First hole band in a continuum model of alternately twisted trilayer WS₂ at 3°, with a 20 meV bias

Take a moiré period of 6.1 nm and a mass of 0.4 mₑ, rounded so that a wave p = (h, j), in reciprocal vectors 60° apart, costs 135|p|² = 135(h² + hj + j²) meV. Summing over g = (1, 0), (−1, 1), (0, −1), and with illustrative couplings, one valley's holes see −42 Σ cos(g·r + 128°) + 10 in layer 1, −84 Σ cos(g·r − 128°) in layer 2 and −42 Σ cos(g·r + 128°) − 10 in layer 3. Tunnelling out of layer 2 multiplies by −13 Σ exp(iq·r), over q = (−1/3, −1/3), (2/3, −1/3), (−1/3, 2/3). Bloch vector k has p = k + G + K in layers 1 and 3 and k + G − K in layer 2, with K = (1/3, 1/3). G is any reciprocal vector. With bands E₁(k) ≤ E₂(k) ≤ …, bound the first one's width W and the gap Δ = min E₂ − max E₁, and test whether the band is topological.

Bounds not marked as approximate are rounded outwards (lower ones down, upper ones up), scaled squared distances up and margins down. Percentages and bounds on W and Δ come from the printed numbers.

The potential is at least −249.6 and the tunnelling at most 55.2 in norm, so H ≥ 135|p|² − 304.8. Using that on the waves beyond a cutoff, in the Schur complement, gives a lower matrix to set against Ritz's. At Γ and ±K, combine each wave with its turns by 120°, which takes (1, 0) to (−1, 1), and by 240°, weighted by 1, ωᵐ and ω²ᵐ, with ω = exp(2πi/3). H conserves this rotation index m, and the waves with |p|² ≤ 1/3 give these small matrices:

k | m | layer: diagonal entry | size of coupling | lowest level ≤ | with more waves
Γ | 0 | 1: 45 + 10 − 42 cos 128° ≈ 80.86; 2: 45 − 84 cos 128° ≈ 96.72; 3: 45 − 10 − 42 cos 128° ≈ 60.86 | 26, 26 | 42.44 | [29.61, 29.62]
Γ | 1 | 1: 45 + 10 − 42 cos 248° ≈ 70.73; 2: 45 − 84 cos 248° ≈ 76.47; 3: 45 − 10 − 42 cos 248° ≈ 50.73 | 13, 13 | 44.21 | [23.43, 23.44]
Γ | 2 | 1: 45 + 10 − 42 cos 8° ≈ 13.41; 2: 45 − 84 cos 8° ≈ −38.18; 3: 45 − 10 − 42 cos 8° ≈ −6.59 | 13, 13 | −45.40 | [−85.60, −85.59]
K | 0 | 1: 45 + 10 − 42 cos 128° ≈ 80.86; 2: 0; 3: 45 − 10 − 42 cos 128° ≈ 60.86 | 13√3, 13√3 | −12.36 | [−89.07, −89.06]
K | 1 | 1: 45 + 10 − 42 cos 8° ≈ 13.41; 3: 45 − 10 − 42 cos 8° ≈ −6.59 | 0 | −6.59 | [−21.48, −21.47]
K | 2 | 1: 45 + 10 − 42 cos 248° ≈ 70.733; 3: 45 − 10 − 42 cos 248° ≈ 50.733 | 0 | 50.74 | [35.37, 35.38]
−K | 0 | 1: 10; 2: 45 − 84 cos 128° ≈ 96.72; 3: −10 | 13√3, 13√3 | −15.49 | [−36.62, −36.61]
−K | 1 | 2: 45 − 84 cos 8° ≈ −38.18 | – | −38.18 | [−85.26, −85.25]
−K | 2 | 2: 45 − 84 cos 248° ≈ 76.47 | – | 76.47 | [37.38, 37.39]

In the whole zone |k| ≤ 1/√3, and one lower matrix serves for all levels below −19 if the omitted waves lie higher:

waves | omitted waves at least | upper − lower for E₁ and E₂ at the corners
36 | 135(√(13/3) − 1/√3)² − 304.8 ≈ 1 | up to about 202
63 | 135(√(19/3) − 1/√3)² − 304.8 ≈ 203 | up to about 2.2
108 | 135(√(31/3) − 1/√3)² − 304.8 ≈ 634 | up to about 0.030
162 | 135(√(49/3) − 1/√3)² − 304.8 ≈ 1315 | up to about 0.00014

The rotations and a mirror with complex conjugation leave 1/6 of the zone, a triangle with corners Γ = (0, 0), K′ = (2/3, −1/3) and K = (1/3, 1/3) (K′ is equivalent to −K). Cut it into cells, and let μ ≤ E₁ be the lower matrix's least eigenvalue. For any point c, μ − 135|k − c|² is concave in k, so its least value at the corners bounds the whole cell. With rounded entries, four triangles give E₁ ≥ −96.08:

corners | μ there | c | 135 × squared distance to c | least difference
Γ, (1/3, −1/6), (1/6, 1/6) | −85.60, −85.86, −87.17 | (0.17, 0.02) | 4.42, 4.19, 2.84 | −90.05
(1/6, 1/6), (1/3, −1/6), K | −87.17, −85.86, −89.07 | (0.33, 0.11) | 2.79, 10.22, 6.84 | −96.08
(1/3, −1/6), (1/2, 0), K | −85.86, −87.08, −89.07 | (0.33, 0.11) | 10.22, 3.02, 6.84 | −96.08
(1/3, −1/6), K′, (1/2, 0) | −85.86, −85.26, −87.08 | (0.49, −0.14) | 3.98, 4.65, 2.85 | −89.93

From above, freeze each cell's lowest state at its centre. Its energy is convex in k, so the corners prove E₁ ≤ −76.30:

corners | frozen state's energy there
Γ, (1/3, −1/6), (1/6, 1/6) | −81.54, −82.15, −82.96
(1/6, 1/6), (1/3, −1/6), K | −86.08, −76.37, −81.26
(1/3, −1/6), (1/2, 0), K | −76.30, −85.97, −81.33
(1/3, −1/6), K′, (1/2, 0) | −82.06, −81.11, −82.82

E₂ is bounded from below like E₁, after adding to the lower matrix a large multiple of the projector on the centre's lowest state, which has rank one. Conversely, E₁ ≤ −89.06645 at K, E₁ ≥ −85.25429 at −K and E₂ ≤ −36.61503 at K′, so Δ ≤ 48.63926 and W ≥ 3.81216. The slack is the distance to that, as a share of it. Now bisect the worst cell repeatedly, each half keeping its parent's bound if that is better. Here the corner values and distances aren't rounded.

triangles, at most | min E₁ ≥ | max E₁ ≤ | min E₂ ≥ | W ≤ | slack | time
4 | −95.98 | −76.30 | −37.08 | 19.68 | 416% | 0.7 s
16 | −89.40 | −83.19 | −36.62 | 6.21 | 63% | 2.9 s
64 | −89.067 | −85.188 | −36.616 | 3.879 | 1.8% | 7.6 s
256 | −89.06649 | −85.25418 | −36.61512 | 3.81231 | 0.0039% | 12 s

So 3.81216 ≤ W ≤ 3.81231 and 48.63906 ≤ Δ ≤ 48.63926 meV. The band is isolated, with Δ/W ≥ 12, and has m = 2, 0 and 1 at Γ, K and −K. Up to sign, their sum is the Chern number modulo 3, so that is a multiple of 3, perhaps zero.

As the bias (half of which is added to layer 1, and half taken from the last layer) varies from its 20 meV, these are the lowest state's m and the least margin by which it lies below the next:

bias | Γ | K | −K
0 | 2, by 74 | 0, by 76 | 1, by 55
5 | 2, by 72 | 0, by 74 | 1, by 54
15 | 2, by 67 | 0, by 70 | 1, by 50
40 | 2, by 54 | 0, by 57 | 1, by 39
80 | 2, by 35 | 0, by 37 | 1, by 19